Is HCP linear or bent?

Let ρ be the departure of the H–C–P angle of HCP from 180°, in radians, and model the bend as motion in a whole plane with radius ρ. In cm⁻¹,

H = −18.3∇² + V, V = 6626ρ² − 535ρ⁴ + 218ρ⁶.

V was fitted to CCSD(T)/def2-TZVPP energies along a relaxed scan to ρ = 0.8 (rms error 1 cm⁻¹), and K = 18.3 comes from the mass-weighted length of that path's inner part; the rounded numbers define H. Its levels E(n, ℓ) have n radial nodes and angular momentum ℓ. Bound γ = 1 − 4[E(0,1) − E(0,0)]/[E(1,0) − E(0,0)], which is −1 for a harmonic linear molecule and +1 for a rigidly bent one. All claims are about this model, not about experiment.

Bounds, including derived ones, are rounded outwards (lower ones down, upper ones up). Slacks come from the printed numbers.

V is lowest at 180°, with harmonic quantum 2√(18.3·6626) = 696.4. Put t = ρ². The uncertainty relation in sector ℓ is ⟨−∇²⟩⟨t⟩ ≥ (ℓ + 1)², so a line under V(t) gives a bound. V exceeds its tangent at t = b by (−535 + 436b + 218t)(t − b)², which is nonnegative only for b ≥ 1.22. For ℓ = 0, b = 1.228 gives −0.62 + 2√(18.3·6298.2615), so E(0,0) ≥ 678. For ℓ = 1, b = 1.23 gives −1.94 + 4√(18.3·6299.3366), so E(0,1) ≥ 1356. For ℓ = 2, b = 1.23 gives −1.94 + 6√(18.3·6299.3366), so E(0,2) ≥ 2035.

From above, the radial function ρ^p exp(−kt) has ⟨tʲ⟩ = (p + 1)…(p + j)/(2k)ʲ and kinetic energy 2Kk(1 + ℓ²/p), or 2Kk at ℓ = 0. For ℓ = 0, p = 0 and k = 9.44 give kinetic energy 345.50400 and ⟨V⟩ = 350.95339 − 3.00179 + 0.19436, so E(0,0) ≤ 693.6500. For ℓ = 1, p = 1 and k = 9.41 give kinetic energy 688.81200 and ⟨V⟩ = 704.14453 − 9.06287 + 0.78489, so E(0,1) ≤ 1384.6786. For ℓ = 2, p = 2 and k = 9.38 give kinetic energy 1029.92400 and ⟨V⟩ = 1059.59488 − 18.24187 + 1.98111, so E(0,2) ≤ 2073.2582.

Barta's bound, the least local energy Hψ/ψ of a nodeless radial function, can follow the shape of V. The function exp(−7.84763t)(1 + 0.22t)^(−7.4) has local energy

(693.616 + 306.307t + 13.2164t² + 85.1091t³ + 70.026t⁴ + 10.5512t⁵)/(1 + 0.22t)²,

which dips to 693.6161 at t = 0 and 693.6160 at t = 0.11. The table gives its minimum, checked by Sturm's theorem, and each bound's slack, which is its distance to the opposite bound in the last row of the final table, relative to the zero-point energy 693.6.

ℓ | Barta's function | bound | slack | slack of the tangent | slack from above
0 | exp(−7.84763t)(1 + 0.22t)^(−7.4) | 693.616 | 0.0046% | 2.3% | 0.00032%
1 | ρ exp(−8.4777t)(1 + 0.363t)^(−2.7) | 1384.609 | 0.0092% | 4.1% | 0.00082%
2 | ρ² exp(−8.5901t)(1 + 0.405t)^(−2.1) | 2073.155 | 0.013% | 5.5% | 0.0014%

E(1,0) has a node, so Barta's bound does not reach it. Write V = −595.918 + 6697.06ρ² + (206.2 + 218ρ²)(ρ² − 1.7)², and replace the square of R = ρ² − 1.7 by RPR ≤ R², where P projects on N states of the oscillator in front (and likewise for ρR, with ρ times those states), as Bazley and Fox do. That lowers every level and leaves a finite matrix. With Ritz values from above, in N + 2 states:

N | E(0,0) | E(0,1) | E(0,2) | E(1,0) | γ | time
1 | [692.97, 693.65] | [1383.4, 1384.7] | [2071.4, 2073.3] | [1530, 2071] | [−2.4, −1.0] | 10 ms
2 | [693.64769, 693.64783] | [1384.6728, 1384.6730] | [2073.2484, 2073.2486] | [2068.6, 2070.9] | [−1.0104, −1.0069] | 10 ms
3 | [693.64781, 693.64783] | [1384.6729, 1384.6730] | [2073.2485, 2073.2486] | [2070.8119, 2070.8121] | [−1.00710, −1.00709] | 10 ms

So in this model HCP is close to the linear limit. E(1,0) − E(0,2), which is zero for an oscillator, lies in [−2.4367, −2.4364].

Gaps and ratios use the printed bounds unless stated. Intermediate decimals and uncertified values are each rounded from full precision. The verdict uses the row N = 3.